Barta bounds for the even (0,1) level of charges 2 and 1 in a plane at R = 2

An electron in ℝ² has H = −½Δ − 2/r_A − 1/r_B in atomic units, with A and B fixed 2 apart. With ξ = (r_A+r_B)/2 and η = (r_B−r_A)/2, the even (0,1) state is f(ξ)g(η), where f has no node and g has one node. We enclose its energy E without any integral.

Bounds are rounded outwards (lower ones down, upper ones up). Gaps come from the printed bounds.

For E = −(1/2)p², 2r_Ar_B(H−E) acts on fg as the sum of
X = −(ξ²−1)∂² − ξ∂ + p²(ξ²−1) − 6ξ and Y = −(1−η²)∂² + η∂ + p²(1−η²) − 2η.
X's lowest eigenvalue α and Y's second β grow with p and cancel at this level, so α + β ≥ 0 at some p proves E ≥ −(1/2)p². Barta's inequality, applied between the nodes, keeps them within the ranges of Xf/f and Yg/g for trial functions with the right numbers of nodes. These ratios have poles unless Xf and Yg vanish at the nodes.

From below, take p = 2.48, t = (ξ−1)/(ξ+1) in [0,1), and f = (ξ+1)^(0.7097) e^(−2.48ξ)h(t). Then Xf/f has the term (4.96×1.2097 − 6)ξ ≥ 0.000112, and the rest is −3.8750 − 0.1488t − [t(1−t)²h″ + (0.5 − 10.5006t + 0.0806t²)h′]/h. Put h = exp(∫v dt) with v = 0.0143. That makes the rest
−3.8821 + 0.0011t − 0.0007t² − 0.0002t³,
whose turning and end values are −3.8821 at t = 0, −3.8817 at 0.61 and −3.8819 at 1. Adding the ξ term's 0.000112, α ≥ −3.882.
Put g = (η−0.8765)exp(∫v dη) with v = ℓ + (η−0.8765)(2.3127 + 0.579η), where ℓ ≈ 1.8911 has the least degree that makes Yg vanish at 0.8765. Then Yg/g = 6.1504 − 2η − 6.1504η² − (1−η²)(1.8237 + 0.6669η + 3.1013η² + 2.0904η³ + 0.3352η⁴) + η(−0.1360 + 1.8052η + 0.579η²) − (0.3104 − 2.6241η − 4.6254η² − 1.158η³), the last bracket coming from differentiating the factor (η−0.8765). That is
4.0163 − 0.1788η − 0.9973η² + 0.3135η³ + 2.7660η⁴ + 2.0904η⁵ + 0.3352η⁶,
whose turning and end values are 3.8951 at η = −1, 3.8996 at −0.92, 3.8959 at −0.76, 4.0243 at −0.09, 3.8967 at 0.37 and 8.3454 at 1. So β ≥ 3.895, α + β ≥ 0.013, and E ≥ −(1/2)(2.48)² ≥ −3.076. Here and below, coefficients are shown rounded, but each step and value uses the exact ones.

From above, take p = 2.46, and f = (ξ+1)^(0.719) e^(−2.46ξ)h(t). Then Xf/f has the term (4.92×1.219 − 6)ξ ≤ −0.00252, and the rest is −3.8970 − 0.1575t − [t(1−t)²h″ + (0.5 − 10.402t + 0.062t²)h′]/h. Put h = exp(∫v dt) with v = 0.015. That makes the rest
−3.9045 − 0.0017t − 0.0005t² − 0.0002t³,
which runs from −3.9045 at t = 0 to −3.9068 at 1. Adding the ξ term's −0.00252, α ≤ −3.907.
Put g = (η−0.776)exp(∫v dη) with v = ℓ + (η−0.776)(1.68 + 0.378η), where ℓ ≈ 0.9753 has the least degree that makes Yg vanish at 0.776. Then Yg/g = 6.0516 − 2η − 6.0516η² − (1−η²)(1.4945 − 0.1547η + 1.6746η² + 1.0483η³ + 0.1429η⁴) + η(−0.3284 + 1.3867η + 0.378η²) − (0.8463 − 1.1946η − 3.36η² − 0.756η³)
= 3.7108 − 0.9791η − 1.4850η² − 0.0690η³ + 1.5317η⁴ + 1.0483η⁵ + 0.1429η⁶,
whose turning and end values are 3.9001 at η = −1, 3.9014 at −0.93, 3.9002 at −0.76, 3.9030 at −0.52, 2.8304 at 0.67 and 3.9006 at 1. So β ≤ 3.904, α + β ≤ −0.003, and E ≤ −(1/2)(2.46)² ≤ −3.025.

At p = 2.48, α's floor −3.882 becomes −4.03 without the coefficient 0.0143. At p = 2.48, β's floor 3.895 becomes 2.40 with the node 0.8765 at 0.8265, 2.58 with the node 0.8765 at 0.9265, −0.45 without the coefficient 2.3127 and 2.16 without the coefficient 0.579. Without (ξ+1)^(0.7097), Xf/f would fall like −3.52ξ and give no bound.

Tuning p, the nodes and the polynomials in the two exponents, of the listed degrees in t and η, gives these bounds on E. It starts from a fit to the finite-difference results below. The slack is how far the floors lie under α and β at the true p.
degrees | lower | upper | gap/(−E) | slack under α, β | time
0, 1 | −8.76 | −1.72 | 231% | 0.1, 2 | 0.1 s
0, 2 | −3.30 | −2.90 | 13% | 0.1, 0.1 | 0.2 s
1, 3 | −3.062 | −3.031 | 1.0% | 3×10⁻⁵, 0.02 | 0.2 s
1, 4 | −3.060 | −3.032 | 0.92% | 3×10⁻⁵, 0.02 | 0.2 s
2, 5 | −3.0427 | −3.0395 | 0.11% | <10⁻⁶, 0.001 | 0.1 s
3, 7 | −3.04144 | −3.04097 | 0.015% | <10⁻⁶, 0.0002 | 0.1 s
4, 9 | −3.041254 | −3.041175 | 0.0026% | <10⁻⁶, 4×10⁻⁵ | 0.2 s

Finite differences, uncertified, give E ≈ −3.04122 and α = −β ≈ −3.899, with g vanishing at η ≈ 0.784.